An exciton in a dielectric quantum well

Both carriers lie in the midplane of a slab of width L = 0.5, with 7/3 times its surroundings' permittivity, so v = 1/r + 2Σ 0.4ⁿ/√(r² + 0.25n²) over n ≥ 1. In excitonic units the relative motion in the continuum plane has H = −½∇² + V, with V = −v. Enclose E, the lowest level with angular momentum m = 3.

Bounds are rounded outwards (lower ones down, upper ones up), and coefficients so as to lower each tangent and raise the parabola. Gaps and percentages come from the printed numbers.

On radial functions, with measure r dr, H = −½(d²/dr² + (1/r)d/dr) + 4.5/r² + V. Near 0, v ≈ 1/r + 2.043, and far out v ≈ (7/3)/r − (35/54)/r³. Since V ≥ −(7/3)/r, the Coulomb level with no nodes, n = 7/2, gives E ≥ −(7/3)²/(2·3.5²) = −2/9. V is convex in 1/r, so it lies above its tangent at r = 5.5, −0.0068 − 2.277/r. Hence E ≥ −0.0068 − 2.277²/(2·3.5²) ≥ −0.2185. V is concave in r², so it lies below the parabola −0.4955 + 0.003348r² that touches at r = 7. Its frequency is ω = √0.006696, so E ≤ −0.4955 + 4ω ≤ −0.1681.

The positive function ψ = r³ (r + 0.64)^(0.0832) exp(−0.66r) has
  Hψ/ψ = V − 0.2178 + 1.855/r + 0.509912/(r + 0.64) + 0.03813888/(r + 0.64)².
Interval arithmetic shows that this exceeds −0.219 everywhere, so by Barta's theorem E does too.
Some values, each from the unrounded v:
r | r·v | V | tangent | parabola | Hψ/ψ
0.2 | 1.38 | −6.92 | −11.4 | −0.495 | 2.80
0.6 | 1.85 | −3.08 | −3.80 | −0.494 | 0.229
2 | 2.22 | −1.11 | −1.15 | −0.482 | −0.202
3 | 2.27 | −0.758 | −0.766 | −0.465 | −0.215
5 | 2.31 | −0.462 | −0.462 | −0.412 | −0.217
6 | 2.32 | −0.386 | −0.386 | −0.375 | −0.217
9 | 2.33 | −0.258 | −0.260 | −0.224 | −0.217
20 | 2.33 | −0.117 | −0.121 | 0.844 | −0.217
30 | 2.33 | −0.0778 | −0.0827 | 2.52 | −0.217

Temple's E ≥ ⟨H⟩ − variance/(ρ − ⟨H⟩) needs a floor ρ under all but one level of m = 3. The tangent at r = 8.6, with n = 9/2, gives −0.002 − 2.309²/(2·4.5²) ≥ −0.1337. That is used as ρ. The trial φ = r³ (1 + (339/700)r)exp(−0.77r) has Hφ = r³ (15703/17500 − 0.1435665r)exp(−0.77r) + (V + 1/r)φ, so ⟨H⟩ ≈ 0.2057 − 0.4219 = −0.2162, the first term being kinetic, with variance 1.51e-4. Subtracting 1.51e-4/0.0825 gives E ≥ −0.2181.

Lehmann's and Ritz's bounds from r³ (1 + (α − 2/7)r)exp(−αr), with a geometric sequence of α chosen afresh in each row. The moments (uncertified) are Ritz's, and the variance is that of the mixture with the highest Temple bound. Gaps are relative to the binding at the best upper bound.
functions | first α | ratio | ⟨r⟩ | ⟨v⟩ | variance | lower | upper | gap/binding | seconds, given the α
1 | 0.77 | – | 6.15 | 0.422 | 1.5e-4 | −0.2181 | −0.2161 | 0.0092 | 0.006
2 | 0.75 | 1.5 | 6.11 | 0.427 | 1.7e-5 | −0.21662 | −0.21646 | 7.4e-4 | 0.007
3 | 0.75 | 1.3 | 6.17 | 0.425 | 4.4e-6 | −0.216546 | −0.216513 | 1.5e-4 | 0.008
5 | 0.7 | 1.3 | 6.19 | 0.424 | 1.9e-8 | −0.216534577 | −0.216534485 | 4.2e-7 | 0.01

So −0.216534577 ≤ E ≤ −0.216534485. Half of the variance comes from r < 2.1 with one function, and from r < 10 with 5. Relative to the binding energy, the earlier lower bounds fall short of the best upper one by 2.6% (Coulomb), 0.91% (tangent) and 1.1% (Barta).

Varying L:
L | tangent | parabola | lower | upper
0.175 | −0.2219 | −0.1697 | −0.22137 | −0.22136
0.35 | −0.2204 | −0.169 | −0.21914 | −0.21913
0.5 | −0.2185 | −0.1681 | −0.21654 | −0.21653
0.7 | −0.2153 | −0.1665 | −0.21253 | −0.21252
1.4 | −0.2022 | −0.1593 | −0.19746 | −0.19745